The number of promoted electrons in HGeCl from density matrices under an energy cap

HGeCl lies in the yz plane, with z pointing from Ge to Cl and H on the +y side. It has Ge–H = 1.61 Å, Ge–Cl = 2.21 Å and ∠HGeCl = 95°. Ĥ is the Coulomb Hamiltonian of 10 electrons (40 more are frozen) in 8 orbitals: 16a′² 17a′² 6a″² 18a′² 19a′² of Hartree–Fock (RHF) in cc-pVDZ, and the 3 virtual combinations closest to the STO-3G space. Its rounded integrals define a finite-basis problem, not the continuum one. Energies are in mEh, with totals counted from E(RHF) = −2535.436 Eh. The Fock levels are 16a′ −674 (61% on Ge), 17a′ −494 (58% on Cl), 6a″ −458 (95% on Cl), 18a′ −455 (83% on Cl), 19a′ −355 (62% on Ge), 7a″ 74 (95% on Ge), 20a′ 231 (75% on Ge) and 21a′ 374 (56% on Ge). Percentages are uncertified weights of orbitals on atoms and, below, of vectors in excitations i → a of the RHF determinant (only the largest are listed).

ψ is the lowest of 616 ¹A′ states (in Cs), and A is the number of promoted electrons, the total occupation of the orbitals that RHF leaves empty. Operators are projected on these states. Enclose ⟨A⟩ in ψ by semidefinite programs over the 616 elements of the one- and two-electron density matrices, given the electron number N, the spin S and an upper bound U on the energy. Bounds are rounded outwards. Widths are taken from the printed bounds; other table entries, intermediate steps and diagnostics use unrounded values.

The one-electron matrix of A has the rounded eigenvalues 0 (×5), 1 (×3). Filling the unrounded ones from either end with 5 pairs gives A₋ = 0 ≤ A ≤ A₊ = 6. Every state has ⟨O†O⟩ ≥ 0 for O ~ aa (D), a†a† (Q) and a†a (G), and ⟨O†O + OO†⟩ ≥ 0 for aaa (T1). For O ~ a†a that keep its spin and spatial symmetry, the eigenstate ψ also obeys 16 Brillouin equations ⟨[Ĥ, O]⟩ = 0 (B) and, being the lowest, stability, ⟨[O†, [Ĥ, O]]⟩ ≥ 0 (St). So ⟨A⟩ lies between the extremes of A over all density matrices that pass these tests and have ⟨Ĥ⟩ ≤ U; no gap is needed. With U = −40.36, from full CI, verified dual solutions give these intervals, whose widths are in units of 0.0929, the distance from RHF's 0 to the uncertified true 0.0929:
conditions | largest block | seconds | energy ≥ | ⟨A⟩ | width
D and occupations ≤ 2 | 24 | 0.41 | −4052 | [A₋, A₊] | 65
DQ | 24 | 0.67 | −106 | [0.01, 1.25] | 13
DQG | 40 | 1.7 | −45.4 | [0.04, 0.22] | 1.9
DQG + B | 40 | 1.8 | −45.4 | [0.04, 0.22] | 1.9
DQG + T1 | 94 | 7.7 | −42.1 | [0.062, 0.152] | 0.97
DQG + T1 + B | 94 | 7.9 | −42.1 | [0.062, 0.152] | 0.97

B removes under 3% of the DQG width. It cannot raise the energy bound, since the relaxed set is closed under orbital rotations. T1 takes the distance from that bound to U from 5.04 to 1.74, for which a square-root law predicts a width of 0.18×√(1.74/5.04) ≈ 0.11; it is 0.09. Keeping occupations between 0 and 2, DQG + B gives [0.04, 0.26] without D, [0.03, 0.46] without Q and [0.01, 1.24] without G.

On states of this N and S, with the squares O†O sorted by O's spin, the DQG certificates read, with rounded multipliers, A − 0.04 ⪰ 0.00510(U − Ĥ) + squares, whose mean in ψ includes 31% from singlet G, 30% from singlet Q and 21% from triplet G; and 0.22 − A ⪰ 0.0122(U − Ĥ) + squares, whose mean in ψ includes 38% from singlet G, 29% from singlet Q and 17% from triplet G. DQG's extreme one-electron density matrices (uncertified) differ most in:
element | of A | at the minimum | in ψ | at the maximum
7a″ | 1 | 0.020 | 0.040 | 0.123
19a′ | 0 | 1.982 | 1.961 | 1.895
6a″–7a″ | 0 | 0.023 | 0.044 | 0.078
20a′ | 1 | 0.013 | 0.025 | 0.045
The minimum has |⟨[Ĥ, O]⟩| = 9.1 for the rotation of 6a″ into 7a″, and a violated doublet T1 condition, led by a(19a′) a(19a′) a(21a′). The maximum has |⟨[Ĥ, O]⟩| = 13 for the rotation of 6a″ into 7a″, and a violated doublet T1 condition, led by a(19a′) a(19a′) a(21a′).

Looser caps give these intervals, beside the extremes over genuine states under the same cap:
cap U | all ¹A′ states (uncertified) | DQG | DQG + B | DQG + B + St
none | – | [A₋, A₊] | [A₋, 5.85] | [A₋, 4.38]
0 (RHF) | [0.00, 0.44] | [A₋, 0.56] | [A₋, 0.55] | [A₋, 0.55]
−38.7 (CISD) | [0.058, 0.138] | [0.04, 0.24] | [0.04, 0.24] | [0.04, 0.24]
−40.36 (full CI) | [0.0910, 0.0948] | [0.04, 0.22] | [0.04, 0.22] | [0.04, 0.22]

With no cap, B and St leave 73% of DQG's interval, and B alone 98%. Every other configuration has A ≥ 1, so the RHF determinant has a weight of at least 0.848 in ψ.